Moment hierarchy for the spin-1/2 Heisenberg model on the bond-decorated Union Jack lattice, J = (1, 1, 1)

Spins 1/2 sit on the infinite Union Jack lattice with an extra site on every bond. Its 2D cell has eight sites (A, B, C1, C2, D1 to D4), and C1(−1,0) is C1 shifted by (−1,0) cells. Each cell's twelve bonds form three symmetry classes:
class 1, J₁ = 1: A–C1, A–C1(−1,0), A–C2, A–C2(0,1) (making a connected net)
class 2, J₂ = 1: A–D1, A–D2, A–D3, A–D4(−1,−1) (making four-arm stars)
class 3, J₃ = 1: B–D1, B–D2(0,1), B–D3(1,0), B–D4 (making four-arm stars)
H = Σ J Sᵢ·Sⱼ counts each bond once, with ħ = 1. Bound the ground-state energy per site, e.

Bounds and proved ranges are rounded outwards (lower ends down, upper ends up), and a tiny safety margin can shift even round values. Gaps and percentages come from the printed numbers.

Let c₁, c₂, c₃ be the means of ⟨S·S⟩ over each class. Then e = 0.5 c₁ + 0.5 c₂ + 0.5 c₃. Squares give a first bound. Their four-spin terms cancel by S×S = iS, and an unbonded pair is given its extreme S·S.
Let S be A's spin, and L₁ the sum over C1, C1(−1,0), C2, C2(0,1) and L₂ the sum over D1, D2, D3, D4(−1,−1). For U = −5S − 0.5 L₁ − 0.5 L₂ + iS×(L₁ + L₂) and V = 2.5 + S·(L₁ + L₂),
  0 ≤ U†·U + V² = 25 + 18S·L₁ + 18S·L₂ + L₁² + 2L₁·L₂ + L₂².
On average S·L₁ = 4c₁, S·L₂ = 4c₂, L₁² ≤ 6, L₁·L₂ ≤ 4 and L₂² ≤ 6, so 72c₁ + 72c₂ ≥ −45.
Let S be B's spin, and L₃ the sum over D1, D2(0,1), D3(1,0), D4. For U = −3S − 0.5 L₃ + iS×L₃ and V = 1.5 + S·L₃,
  0 ≤ U†·U + V² = 9 + 10S·L₃ + L₃².
On average S·L₃ = 4c₃ and L₃² ≤ 6, so 40c₃ ≥ −15.
Multiplying by 0.006944 and 0.0125 and adding gives e ≥ −0.49998 + R, with the remainder R = 0.00004 c₁ + 0.00004 c₂ (rounded away from zero). Since c₁ ≥ −3/4 and c₂ ≥ −3/4, R ≥ −0.00006. So e ≥ −0.5001.

Any state bounds e from above. These repeat a unit along the given cell vectors, perhaps with commuting or disjoint gates on top, so that interval arithmetic can evaluate them on the infinite lattice.
optimized unit | repeated by | e ≤
eight unentangled spins | (1,0) (0,1) | −0.375 + 10⁻⁶
eight spins with 12 commuting gates exp(−iθSᶻSᶻ), one a bond, in local axes | (1,0) (0,1) | −0.4787
one 16-site cluster | (1,1) (1,−1) | −0.4585
one 16-site cluster joined by three 4-site gates | (1,1) (1,−1) | −0.4840

The matrix ⟨P†Q⟩ over any list of operators is positive semidefinite in every state. A ground state averaged over symmetries keeps its energy, so entries can be equated under translations and 8 point operations, and many vanish or coincide by spin symmetries and time reversal. Optimizing over the remaining entries, or moments, is a semidefinite program, whose dual certificate is verified in interval arithmetic. Lists are centred on A, B, C1 and D1, with 1 included, and reach is the sum of an operator's sites' distances from the centre, in bonds. For example, with A, C1, D1 as sites 0 to 2, the matrix's real part, summed over components, includes
P \ Q | S₀ | S₁ | S₂ | iS₀×S₁ | iS₀×S₂
S₀ | 3/4 | c₁ | c₂ | −c₁ | −c₂
S₁ | c₁ | 3/4 | ⟨S₁·S₂⟩ | c₁ | 0
S₂ | c₂ | ⟨S₁·S₂⟩ | 3/4 | 0 | c₂
iS₀×S₁ | −c₁ | c₁ | 0 | 3/8 − (1/2)c₁ | (1/2)⟨S₁·S₂⟩
iS₀×S₂ | −c₂ | 0 | c₂ | (1/2)⟨S₁·S₂⟩ | 3/8 − (1/2)c₂

rung | operators added (how many at each centre) | moments | e ≥ | relative gap to −0.4840 | uncertified c₁, c₂, c₃ | seconds
1 | Sᵢ to reach 1 (9+5+3+3) | 13 | −1.1251 | 132% | −0.75, −0.75, −0.75 | <0.1
2 | Sᵢ to reach 4 (65+49+73+55) | 170 | −1.1251 | 132% | −0.75, −0.75, −0.75 | <0.1
3 | Sᵢ·Sⱼ on bonds to reach 3 (16+8+16+12) | 213 | −0.7154 | 48% | −0.47, −0.47, −0.50 | 0.1
4 | Sᵢ×Sⱼ on bonds to reach 3 (16+8+16+12) | 299 | −0.5359 | 11% | −0.34, −0.34, −0.39 | 0.2
5 | rank-2 SᵢSⱼ on bonds to reach 3 (16+8+16+12) | 299 | −0.5359 | 11% | −0.34, −0.34, −0.39 | 0.2
6 | products of spins two steps apart to reach 2 (108+30+45+33) | 667 | −0.4911 | 1.5% | −0.31, −0.30, −0.37 | 0.5
7 | three-spin products to reach 2 (112+24+4+4) | 1231 | −0.4908 | 1.4% | −0.31, −0.30, −0.37 | 1
8 | Sᵢ·Sⱼ on bonds to reach 7 (80+56+88+64); Sᵢ×Sⱼ on bonds to reach 9 (152+132+118+90); rank-2 SᵢSⱼ on bonds to reach 7 (80+56+88+64); three-spin products to reach 3 (144+40+60+44) | 4419 | −0.4879 | 0.81% | −0.31, −0.30, −0.37 | 48
Rank 2 is the symmetric traceless part of the tensor product, and pairs two steps apart get all three products. Three-spin products live on connected triples, as Sᵢ(Sⱼ·Sₖ) and Sᵢ·(Sⱼ×Sₖ). The levels of a four-arm star require 4c₃ ≥ −1.5, but rungs 1, 2, 3, 4 and 5 have −3.00, −3.00, −2.00, −1.56 and −1.56. Rung 6 has −1.48.

Starting from rung 7's −0.4908, each group of operators is either dropped or extended by one shell, and the extensions' gains were used to choose rung 8:
operators | e ≥ if dropped | next reach (how many) | moments | e ≥ if extended
Sᵢ | −0.4979 | 5 (121+105+93+73) | 2091 | −0.4907
Sᵢ·Sⱼ on bonds | −0.4908 | 5 (56+36+30+22) | 1507 | −0.4907
Sᵢ×Sⱼ on bonds | −0.4961 | 5 (56+36+30+22) | 1776 | −0.4893
rank-2 SᵢSⱼ on bonds | −0.4908 | 5 (56+36+30+22) | 2052 | −0.4908
products of spins two steps apart | −0.4963 | not run | – | –
three-spin products | −0.4911 | 3 (144+40+60+44) | 1585 | −0.4885
Dropping Sᵢ costs most, 0.0071 or 104% of that rung's gap. Of the extensions that were run, that of three-spin products gains most, 0.0023 or 34% of that rung's gap. Adding Sᵢ·Sⱼ on bonds gained 0.4097 at first, but none of that is lost by dropping them now.

Rung 8 raises the −0.5001 worked out above to −0.4879, with a separate certificate that isn't printed. So −0.4879 ≤ e ≤ −0.4840, which is 0.1090 to 0.1129 below the unentangled state's −0.375. Quantum Monte Carlo on 800 sites at temperature 1/40 gives an uncertified −0.4848 ± 0.0001, 79% of the way from the lower bound to the upper. Minimizing and maximizing a mean under rung 7 and e ≤ −0.4840 bounds it too.
symmetry-averaged mean | rung 8, uncertified | best trial state | proved range
c₁ | −0.309 | −0.308 | −0.343 to −0.262
c₂ | −0.298 | −0.294 | −0.337 to −0.252
c₃ | −0.369 | −0.367 | −0.375 to −0.351
S·S on A–B (2 steps) | 0.169 | not run | 0.101 to 0.206
S·S on A–A(1,0) (2 steps) | 0.182 | not run | 0.100 to 0.225
S·S on A–D1(−1,0) (3 steps) | −0.194 | not run | −0.248 to −0.122
S·S on A–D4 (3 steps) | −0.195 | not run | not run
S·S on A–A(1,1) (4 steps) | 0.173 | not run | not run

At other values of J₂, rung 7 and a state with commuting gates, its repeating unit and angles chosen afresh for each row, give these bounds, beside the rung's uncertified means:
J₂ | e ≥ | e ≤ | relative gap | c₁ | c₂ | c₃ | S·S on A–B
0.25 | −0.3922 | −0.3825 | 2.5% | −0.36 | −0.21 | −0.37 | 0.13
0.5 | −0.4210 | −0.4112 | 2.4% | −0.34 | −0.25 | −0.37 | 0.14
0.75 | −0.4544 | −0.4436 | 2.4% | −0.33 | −0.28 | −0.37 | 0.15
1.25 | −0.5293 | −0.5160 | 2.6% | −0.29 | −0.31 | −0.37 | 0.17
1.5 | −0.5693 | −0.5548 | 2.6% | −0.28 | −0.33 | −0.37 | 0.17
2 | −0.6526 | −0.6358 | 2.6% | −0.26 | −0.34 | −0.37 | 0.18